A sum of squares for the transverse-field Ising model on a triangle

Each site has a spin ½ with Pauli matrices X, Y, Z, and a string is a product of these. Enclose the lowest eigenvalue E₀ of
  (a) H = −2Z₁Z₂ − 2Z₁Z₃ − 2Z₂Z₃ − X₁ − X₂ − X₃
  (b) H = 4Z₁Z₂ + 4Z₁Z₃ + 4Z₂Z₃ − X₁ − X₂ − X₃
  (c) H = −Z₁Z₂ − Z₁Z₃ − Z₂Z₃ − 5X₁ − 5X₂ − 5X₃

Bounds are rounded outwards (lower ones down, upper ones up). Unless stated otherwise, percentages come from the rounded numbers as printed.

(a) Giving each term its own lowest eigenvalue, E₀ ≥ −9. The aim is to write the energy as a constant plus squares A†A, whose means cannot be negative. H is unchanged by the site permutations (1 2 3) and (1 2). Average the ground state over the group that these generate, and write ≃ between operators that then have equal means. Then H ≃ −6Z₁Z₂ − 3X₁. In A†A, two strings with real coefficients leave a cross term only if they commute, and a relative factor i reverses that. Take
  A₁ = 2Z₂Z₃ − 4X₂ − 2iY₁Z₃ − 5iY₂Z₃
    A₁†A₁ = 49 − 20X₂ − 40Z₂Z₃ + 20Y₁Y₂ ≃ 49 − 20X₁ − 40Z₁Z₂ + 20Y₁Y₂
  A₂ = 4Z₁ − 4Z₂ − iY₁ + iY₂
    A₂†A₂ = 34 − 32Z₁Z₂ − 8X₁ − 8X₂ − 2Y₁Y₂ ≃ 34 − 32Z₁Z₂ − 16X₁ − 2Y₁Y₂
Let W = A₁†A₁ + 10A₂†A₂, and compare it with the energy term by term:
operator | coefficient in W | in 60H
Z₁Z₂ | −40 + 10·(−32) = −360 | −360
X₁ | −20 + 10·(−16) = −180 | −180
Y₁Y₂ | 20 + 10·(−2) = 0 | 0
1 | 49 + 10·34 = 389 | 0
So 60H ≃ W − 389. As ⟨W⟩ ≥ 0, E₀ ≥ −389/60 ≥ −6.4834.

For an upper bound, take the state (unnormalized, with Z = 1 on ↑):
  7|↑↑↑⟩ + |↑↑↓⟩ + |↑↓↑⟩ + |↑↓↓⟩ + |↓↑↑⟩ + |↓↑↓⟩ + |↓↓↑⟩ + 6|↓↓↓⟩ on sites 1, 2 and 3, with ⟨X₁⟩ = ⟨X₂⟩ = ⟨X₃⟩ = 30/91, ⟨Z₁Z₂⟩ = ⟨Z₁Z₃⟩ = ⟨Z₂Z₃⟩ = 83/91
This gives ⟨H⟩ = −2·(83/91) − 2·(83/91) − 2·(83/91) − 30/91 − 30/91 − 30/91 = −84/13 ≤ −6.4615.

Hence −6.4834 ≤ E₀ ≤ −6.4615, a gap of 0.34% of the trial energy's depth below the spectrum's mean (at 0). Numerically (uncertified) E₀ ≈ −6.4641, so the lower bound has 88% of the slack. Of the unrounded lower bound's slack in the ground state, in shares rounded to add up, the squares in turn hold 89%, 11%.

(b) Term by term, E₀ ≥ −15. Average as before. Then H ≃ 12Z₁Z₂ − 3X₁. Take
  A₁ = 6 + 11Z₁Z₂ + 5Z₁Z₃ + 4Z₂Z₃ − 6iZ₁Y₂ + 2iY₁Z₃
    A₁†A₁ = 238 + 172Z₁Z₂ + 148Z₁Z₃ + 158Z₂Z₃ − 132X₂ + 44X₁Z₂Z₃ + 20X₁ − 48Z₁X₂Z₃ ≃ 238 + 478Z₁Z₂ − 112X₁ − 4Z₁Z₂X₃
Let W = A₁†A₁:
operator | in W | in 40H
Z₁Z₂ | 478 | 480
X₁ | −112 | −120
Z₁Z₂X₃ | −4 | 0
1 | 238 | 0
So 40H ≃ W − 238 + 2Z₁Z₂ − 8X₁ + 4Z₁Z₂X₃. As ⟨W⟩ ≥ 0 and no string's mean exceeds 1 in size, E₀ ≥ (−238 − 2 − 8 − 4)/40 = −63/10 = −6.3.

For an upper bound, take the state:
  |↑↑↑⟩ + 6|↑↑↓⟩ + 6|↑↓↑⟩ + 6|↑↓↓⟩ + 6|↓↑↑⟩ + 6|↓↑↓⟩ + 6|↓↓↑⟩ + |↓↓↓⟩ on sites 1, 2 and 3, with ⟨X₁⟩ = ⟨X₂⟩ = ⟨X₃⟩ = 84/109, ⟨Z₁Z₂⟩ = ⟨Z₁Z₃⟩ = ⟨Z₂Z₃⟩ = −35/109
This gives ⟨H⟩ = 4·(−35/109) + 4·(−35/109) + 4·(−35/109) − 84/109 − 84/109 − 84/109 = −672/109 ≤ −6.1651.

Hence −6.3 ≤ E₀ ≤ −6.1651, a gap of 2.2% of the trial energy's depth below the spectrum's mean (at 0). Numerically E₀ ≈ −6.1652, so the lower bound has over 99% of the slack.

(c) Term by term, E₀ ≥ −18. Average as before. Then H ≃ −3Z₁Z₂ − 15X₁. Take
  A₁ = 8 − Z₁Z₂ − Z₁Z₃ − 8X₁
    A₁² = 130 − 16Z₁Z₂ − 16Z₁Z₃ − 128X₁ + 2Z₂Z₃ ≃ 130 − 30Z₁Z₂ − 128X₁
Let W = A₁²:
operator | in W | in 10H
Z₁Z₂ | −30 | −30
X₁ | −128 | −150
1 | 130 | 0
So 10H ≃ W − 130 − 22X₁. Thus E₀ ≥ (−130 − 22)/10 = −76/5 = −15.2.

For an upper bound, take the state:
  5|↑↑↑⟩ + 4|↑↑↓⟩ + 4|↑↓↑⟩ + 4|↑↓↓⟩ + 4|↓↑↑⟩ + 4|↓↑↓⟩ + 4|↓↓↑⟩ + 5|↓↓↓⟩ on sites 1, 2 and 3, with ⟨X₁⟩ = ⟨X₂⟩ = ⟨X₃⟩ = 72/73, ⟨Z₁Z₂⟩ = ⟨Z₁Z₃⟩ = ⟨Z₂Z₃⟩ = 9/73
This gives ⟨H⟩ = −9/73 − 9/73 − 9/73 − 5·(72/73) − 5·(72/73) − 5·(72/73) = −1107/73 ≤ −15.1643.

Hence −15.2 ≤ E₀ ≤ −15.1643, a gap of 0.24% of the trial energy's depth below the spectrum's mean (at 0). Numerically E₀ ≈ −15.1652, so the lower bound has 97% of the slack.